Matching powers in a factorization for a decic potential on the line

(a) A particle on the line has H = −d²/dx² + V with V = x¹⁰ − x⁸ − 7x⁶/4 − 7x⁴/2 + 5x²/2 (ħ²/2m = 1). E₀ is its lowest energy. Choose the factorization so as to cancel as much of V as possible. Does it give E₀ exactly?
(b) As in (a), with V = x¹⁰ − 2x⁸ − x⁶ − 5x⁴/2 + 4x².
(c) As in (a), with V = x¹⁰ − 4x⁸ + 2x⁶ − x⁴/2 + 7x².

Bounds are rounded outwards (lower ones down, upper ones up). Gaps and percentages come from the rounded numbers as printed.

(a) The ground state has no node, so work among even states. By symmetry all formulas are written for x > 0.

For real W(x), integrating ‖ψ′ + Wψ‖² by parts gives H = A†A + U, with A = d/dx + W and U = V + W′ − W² (W(0) = 0 leaves no boundary term). As A†A ≥ 0, E₀ ≥ inf U, and a number lies under U if the difference can be written with no negative term. Take W = ax⁵ + bx³ + kx, and cancel the coefficients in U of
  x¹⁰: 1 − a² = 0, take a = 1
  x⁸: −2ab − 1 = −2b − 1 = 0, so b = −1/2
  x⁶: −2ak − b² − 7/4 = −2k − 2 = 0, so k = −1

With W = x⁵ − x³/2 − x,
  W′ = 5x⁴ − 3x²/2 − 1 and W² = x¹⁰ − x⁸ − 7x⁶/4 + x⁴ + x²
  U = x⁴/2 − 1
  U + 1 = x⁴/2 ≥ 0
so E₀ ≥ −1, though not with equality, as U isn't constant.

It pays to cancel less. For W = 19x⁵/20 − 6x²/5,
  W′ = 19x⁴/4 − 12x/5 and W² = 361x¹⁰/400 − 57x⁷/25 + 36x⁴/25
  U = 39x¹⁰/400 − x⁸ + 57x⁷/25 − 7x⁶/4 − 19x⁴/100 + 5x²/2 − 12x/5
  U + 16/25 = (x − 4/3)²[(x − 2/3)²[(x − 3/2)²(39x⁴/400 + 683x³/1200 + 663x²/800 + 3x/4 + 9/25) + 17x⁵/150 + 21451x⁴/38400] + 1247x⁶/12800 + 6583x⁵/9600] + 827x⁵/21600 + 6971x⁴/194400 ≥ 0
so E₀ ≥ −16/25 = −0.64.

Upper bound. The mean energy of any trial state is at least E₀. The state ψ = e^(−ax²/2) has ⟨xⁿ⁺²⟩/⟨xⁿ⟩ = (n + 1)/(2a), and kinetic energy a/2. So ⟨H⟩ = a/2 + 945/(32a⁵) − 105/(16a⁴) − 105/(32a³) − 21/(8a²) + 5/(4a), which has a minimum near a = 2.01, and a = 2 gives E₀ ≤ 1 + 945/1024 − 105/256 − 105/256 − 21/32 + 5/8 = 1097/1024 < 1.08.

So −0.64 ≤ E₀ ≤ 1.08, a gap of 21% of the zero-point energy (8.26). Numerically (uncertified) E₀ ≈ −0.430. On the same scale the lower bounds −1.00 and −0.64 miss it by 6.9% and 2.5%, and the upper by 18%.

(b) Take W = ax⁵ + bx³ + kx, and cancel the coefficients in U of
  x¹⁰: 1 − a² = 0, take a = 1
  x⁸: −2ab − 2 = −2b − 2 = 0, so b = −1
  x⁶: −2ak − b² − 1 = −2k − 2 = 0, so k = −1

With W = x⁵ − x³ − x,
  W′ = 5x⁴ − 3x² − 1 and W² = x¹⁰ − 2x⁸ − x⁶ + 2x⁴ + x²
  U = x⁴/2 − 1
  U + 1 = x⁴/2 ≥ 0
so E₀ ≥ −1, though not with equality, as U isn't constant.

Upper bound. The state ψ = e^(−ax²/2) has ⟨xⁿ⁺²⟩/⟨xⁿ⟩ = (n + 1)/(2a), and kinetic energy a/2. So ⟨H⟩ = a/2 + 945/(32a⁵) − 105/(8a⁴) − 15/(8a³) − 15/(8a²) + 2/a, which has a minimum near a = 1.93, and a = 2 gives E₀ ≤ 1 + 945/1024 − 105/128 − 15/64 − 15/32 + 1 = 1433/1024 < 1.40.

So −1.00 ≤ E₀ ≤ 1.40, a gap of 24% of the zero-point energy (9.90). Numerically (uncertified) E₀ ≈ −0.144. On the same scale the lower bound misses it by 8.6%, and the upper by 16%.

(c) Take W = ax⁵ + bx³ + kx, and cancel the coefficients in U of
  x¹⁰: 1 − a² = 0, take a = 1
  x⁸: −2ab − 4 = −2b − 4 = 0, so b = −2
  x⁶: −2ak − b² + 2 = −2k − 2 = 0, so k = −1

With W = x⁵ − 2x³ − x,
  W′ = 5x⁴ − 6x² − 1 and W² = x¹⁰ − 4x⁸ + 2x⁶ + 4x⁴ + x²
  U = x⁴/2 − 1
  U + 1 = x⁴/2 ≥ 0
so E₀ ≥ −1, though not with equality, as U isn't constant.

It pays to cancel less. For W = x⁵ − 7x³/3,
  W′ = 5x⁴ − 7x² and W² = x¹⁰ − 14x⁸/3 + 49x⁶/9
  U = 2x⁸/3 − 31x⁶/9 + 9x⁴/2
  U = (2/3)x⁴(x² − 31/12)² + 11x⁴/216 ≥ 0
so E₀ ≥ 0.

Upper bound. The state ψ = e^(−ax²/2) has ⟨xⁿ⁺²⟩/⟨xⁿ⟩ = (n + 1)/(2a), and kinetic energy a/2. So ⟨H⟩ = a/2 + 945/(32a⁵) − 105/(4a⁴) + 15/(4a³) − 3/(8a²) + 7/(2a), which has a minimum near a = 2.01, and a = 2 gives E₀ ≤ 1 + 945/1024 − 105/64 + 15/32 − 3/32 + 7/4 = 2465/1024 < 2.41.

So 0.00 ≤ E₀ ≤ 2.41, a gap of 15% of the zero-point energy (15.6). Numerically (uncertified) E₀ ≈ 1.139. On the same scale the lower bounds −1.00 and 0.00 miss it by 14% and 7.3%, and the upper by 8.1%.